Kerr modes with pair hopping on a tetrahedron

The a are boson annihilation operators, with no limit on the numbers n = a†a. Enclose the lowest eigenvalue E₀ of
  (a) H = −8a₁†a₁ − 8a₂†a₂ − 8a₃†a₃ − 8a₄†a₄ + 6a₁†²a₁² + 6a₂†²a₂² + 6a₃†²a₃² + 6a₄†²a₄² − (6a₁² + 6a₂² + 6a₃² + 6a₄² + a₂†²a₁² + a₃†²a₁² + a₄†²a₁² + a₃†²a₂² + a₄†²a₂² + a₄†²a₃² + h.c.)
  (b) H = −2a₁†a₁ − 2a₄†a₄ + 8a₁†²a₁² + 7a₂†²a₂² + 7a₃†²a₃² + 8a₄†²a₄² − (6a₂² + 6a₃² + 2a₂†²a₁² + a₃†²a₁² + a₄†²a₁² + 2a₃†²a₂² + a₄†²a₂² + 2a₄†²a₃² + h.c.)
  (c) H = −2a₁†a₁ − 2a₂†a₂ − 2a₃†a₃ − 2a₄†a₄ + 4a₁†²a₁² + 5a₂†²a₂² + 4a₃†²a₃² + 4a₄†²a₄² − (8a₁² + 8a₃² + 8a₄² + a₂†²a₁² + a₃†²a₁² + a₄†²a₁² + a₃†²a₂² + a₄†²a₂² + a₄†²a₃² + h.c.)

Bounds are rounded outwards (lower ones down, upper ones up). Percentages come from the rounded numbers as printed.

(a) With |A|² = A†A, put each term that changes the n's into a square:
  |a₁² − a₂²|² = a₁†²a₁² + a₂†²a₂² − (a₂†²a₁² + h.c.)
  |a₁² − a₃²|² = a₁†²a₁² + a₃†²a₃² − (a₃†²a₁² + h.c.)
  |a₁² − a₄²|² = a₁†²a₁² + a₄†²a₄² − (a₄†²a₁² + h.c.)
  |a₂² − a₃²|² = a₂†²a₂² + a₃†²a₃² − (a₃†²a₂² + h.c.)
  |a₂² − a₄²|² = a₂†²a₂² + a₄†²a₄² − (a₄†²a₂² + h.c.)
  |a₃² − a₄²|² = a₃†²a₃² + a₄†²a₄² − (a₄†²a₃² + h.c.)
  (3/7)|−7 + 2a₁²|² = 21 + (12/7)a₁†²a₁² − (6a₁² + h.c.)
  (3/7)|−7 + 2a₂²|² = 21 + (12/7)a₂†²a₂² − (6a₂² + h.c.)
  (3/7)|−7 + 2a₃²|² = 21 + (12/7)a₃†²a₃² − (6a₃² + h.c.)
  (3/7)|−7 + 2a₄²|² = 21 + (12/7)a₄†²a₄² − (6a₄² + h.c.)
Since a†²a² = n(n − 1), what is left is −84 and a function of each whole number n:
  (9/7)n₁(n₁ − 1) − 8n₁ ≥ −116/7, at n₁ = 4
  (9/7)n₂(n₂ − 1) − 8n₂ ≥ −116/7, at n₂ = 4
  (9/7)n₃(n₃ − 1) − 8n₃ ≥ −116/7, at n₃ = 4
  (9/7)n₄(n₄ − 1) − 8n₄ ≥ −116/7, at n₄ = 4
The squares are nonnegative, so adding all this gives E₀ ≥ −1052/7 ≥ −150.2858.

For an upper bound, take coherent states with α = (1.8, 1.8, 1.8, 1.8), which replace each a and a† by its α. Then ⟨H⟩ = −8·3.24 − 8·3.24 − 8·3.24 − 8·3.24 + 6·10.4976 + 6·10.4976 + 6·10.4976 + 6·10.4976 − 12·3.24 − 12·3.24 − 12·3.24 − 12·3.24 − 2·10.4976 − 2·10.4976 − 2·10.4976 − 2·10.4976 − 2·10.4976 − 2·10.4976 = −133.2288.

Hence −150.2858 ≤ E₀ ≤ −133.2288, a gap of 13% of the trial energy's depth below the vacuum (at 0).

(b) Take
  |2a₁² − a₂²|² = 4a₁†²a₁² + a₂†²a₂² − (2a₂†²a₁² + h.c.)
  (1/2)|2a₁² − a₃²|² = 2a₁†²a₁² + (1/2)a₃†²a₃² − (a₃†²a₁² + h.c.)
  |a₁² − a₄²|² = a₁†²a₁² + a₄†²a₄² − (a₄†²a₁² + h.c.)
  2|a₂² − a₃²|² = 2a₂†²a₂² + 2a₃†²a₃² − (2a₃†²a₂² + h.c.)
  (1/2)|a₂² − 2a₄²|² = (1/2)a₂†²a₂² + 2a₄†²a₄² − (a₄†²a₂² + h.c.)
  |a₃² − 2a₄²|² = a₃†²a₃² + 4a₄†²a₄² − (2a₄†²a₃² + h.c.)
  (3/14)|−7 + 4a₂²|² = 21/2 + (24/7)a₂†²a₂² − (6a₂² + h.c.)
  (3/14)|−7 + 4a₃²|² = 21/2 + (24/7)a₃†²a₃² − (6a₃² + h.c.)
What is left is −21 and
  n₁(n₁ − 1) − 2n₁ ≥ −2, at n₁ = 1
  (1/14)n₂(n₂ − 1) ≥ 0, at n₂ = 0
  (1/14)n₃(n₃ − 1) ≥ 0, at n₃ = 0
  n₄(n₄ − 1) − 2n₄ ≥ −2, at n₄ = 1
So E₀ ≥ −25.

For an upper bound, take coherent states with α = (1, 1.4, 1.4, 1). Then ⟨H⟩ = −2 − 2 + 8 + 7·3.8416 + 7·3.8416 + 8 − 12·1.96 − 12·1.96 − 4·1.96 − 2·1.96 − 2 − 4·3.8416 − 2·1.96 − 4·1.96 = −22.144.

Hence −25 ≤ E₀ ≤ −22.144, a gap of 13% of the trial energy's depth below the vacuum (at 0).

(c) Take
  (1/15)|3a₁² − 5a₂²|² = (3/5)a₁†²a₁² + (5/3)a₂†²a₂² − (a₂†²a₁² + h.c.)
  |a₁² − a₃²|² = a₁†²a₁² + a₃†²a₃² − (a₃†²a₁² + h.c.)
  |a₁² − a₄²|² = a₁†²a₁² + a₄†²a₄² − (a₄†²a₁² + h.c.)
  (1/6)|3a₂² − 2a₃²|² = (3/2)a₂†²a₂² + (2/3)a₃†²a₃² − (a₃†²a₂² + h.c.)
  (1/6)|3a₂² − 2a₄²|² = (3/2)a₂†²a₂² + (2/3)a₄†²a₄² − (a₄†²a₂² + h.c.)
  |a₃² − a₄²|² = a₃†²a₃² + a₄†²a₄² − (a₄†²a₃² + h.c.)
  (8/7)|−7 + a₁²|² = 56 + (8/7)a₁†²a₁² − (8a₁² + h.c.)
  (8/7)|−7 + a₃²|² = 56 + (8/7)a₃†²a₃² − (8a₃² + h.c.)
  (8/7)|−7 + a₄²|² = 56 + (8/7)a₄†²a₄² − (8a₄² + h.c.)
What is left is −168 and
  (9/35)n₁(n₁ − 1) − 2n₁ ≥ −172/35, at n₁ = 4
  (1/3)n₂(n₂ − 1) − 2n₂ ≥ −4, at n₂ = 3
  (4/21)n₃(n₃ − 1) − 2n₃ ≥ −44/7, at n₃ = 6
  (4/21)n₄(n₄ − 1) − 2n₄ ≥ −44/7, at n₄ = 6
So E₀ ≥ −6632/35 ≥ −189.4858.

For an upper bound, take coherent states with α = (2.5, 2, 2.5, 2.5). Then ⟨H⟩ = −2·6.25 − 2·4 − 2·6.25 − 2·6.25 + 4·39.0625 + 5·16 + 4·39.0625 + 4·39.0625 − 16·6.25 − 16·6.25 − 16·6.25 − 2·25 − 2·39.0625 − 2·39.0625 − 2·25 − 2·25 − 2·39.0625 = −181.125.

Hence −189.4858 ≤ E₀ ≤ −181.125, a gap of 4.6% of the trial energy's depth below the vacuum (at 0).